A sum of squares for the XY model on a triangle

Each site has a spin ½ with Pauli matrices X, Y, Z, and a string is a product of these. Enclose the lowest eigenvalue E₀ of
  (a) H = 3X₁X₂ + 3X₁X₃ + 3X₂X₃ + Y₁Y₂ + Y₁Y₃ + Y₂Y₃
  (b) H = −X₁X₂ − X₁X₃ − X₂X₃ − 3Y₁Y₂ − Y₁Y₃ − Y₂Y₃

Bounds are rounded outwards (lower ones down, upper ones up). Percentages come from the rounded numbers as printed.

(a) Giving each term its own lowest eigenvalue, E₀ ≥ −12. The aim is to write the energy as a constant plus squares A†A, whose means cannot be negative. H is unchanged by the site permutations (1 2 3) and (1 2). Average the ground state over the group that these generate, and write ≃ between operators that then have equal means. Then H ≃ 9X₁X₂ + 3Y₁Y₂. In A†A, two strings with real coefficients leave a cross term only if they commute, and a relative factor i reverses that. Take
  A₁ = 1 + Y₁Y₂ + Y₁Y₃ + Y₂Y₃
    A₁² = 4 + 4Y₁Y₂ + 4Y₁Y₃ + 4Y₂Y₃ ≃ 4 + 12Y₁Y₂
  A₂ = Y₂Y₃ − iX₁Y₂Z₃ − iX₁Z₂Y₃ − Z₂Z₃
    A₂†A₂ = 4 + 4X₁X₃ + 4X₁X₂ + 4X₂X₃ ≃ 4 + 12X₁X₂
Let W = A₁² + 3A₂†A₂, and compare it with the energy term by term:
operator | coefficient in W | in 4H
X₁X₂ | 3·12 = 36 | 36
Y₁Y₂ | 12 | 12
1 | 4 + 3·4 = 16 | 0
So 4H ≃ W − 16. As ⟨W⟩ ≥ 0, E₀ ≥ −4.

For an upper bound, take the state (unnormalized, with Z = 1 on ↑):
  |↑↓↓⟩ − |↓↓↑⟩ on sites 1, 2 and 3, with ⟨X₁X₂⟩ = ⟨Y₁Y₂⟩ = ⟨X₂X₃⟩ = ⟨Y₂Y₃⟩ = 0, ⟨X₁X₃⟩ = ⟨Y₁Y₃⟩ = −1
This gives ⟨H⟩ = 3·(−1) − 1 = −4. The bounds meet, so E₀ = −4.

(b) Term by term, E₀ ≥ −8. H is unchanged by the site permutation (1 2). Average the ground state over the group that this generates, and write ≃ between operators that then have equal means. Then H ≃ −X₁X₂ − 2X₁X₃ − 3Y₁Y₂ − 2Y₁Y₃. Take
  A₁ = X₁X₂ − 4Y₁Y₂ − 4Y₁Y₃ + 9Y₂Y₃ + iX₁Z₂Y₃ + 3Z₂Z₃
    A₁†A₁ = 124 + 34Y₂Y₃ − 72Y₁Y₃ − 72Y₁Y₂ − 18X₁X₂ − 54X₂X₃ + 6X₁X₃ ≃ 124 − 38Y₁Y₃ − 72Y₁Y₂ − 18X₁X₂ − 48X₁X₃
Let W = A₁†A₁:
operator | in W | in 24H
X₁X₂ | −18 | −24
X₁X₃ | −48 | −48
Y₁Y₂ | −72 | −72
Y₁Y₃ | −38 | −48
1 | 124 | 0
So 24H ≃ W − 124 − 6X₁X₂ − 10Y₁Y₃. As ⟨W⟩ ≥ 0 and no string's mean exceeds 1 in size, E₀ ≥ (−124 − 6 − 10)/24 = −35/6 ≥ −5.8334.

For an upper bound, take the state:
  |↑↑↑⟩ + 6|↑↑↓⟩ + 7|↑↓↑⟩ − 4|↑↓↓⟩ + 7|↓↑↑⟩ − 4|↓↑↓⟩ − 3|↓↓↑⟩ − 2|↓↓↓⟩ on sites 1, 2 and 3, with ⟨X₁X₂⟩ = 5/9, ⟨X₁X₃⟩ = ⟨X₂X₃⟩ = 2/5, ⟨Y₁Y₂⟩ = 8/9, ⟨Y₁Y₃⟩ = ⟨Y₂Y₃⟩ = 4/5
This gives ⟨H⟩ = −5/9 − 2/5 − 2/5 − 3·(8/9) − 4/5 − 4/5 = −253/45 ≤ −5.6222.

Hence −5.8334 ≤ E₀ ≤ −5.6222, a gap of 3.8% of the trial energy's depth below the spectrum's mean (at 0). Numerically (uncertified) E₀ ≈ −5.6272, so the lower bound has 98% of the slack.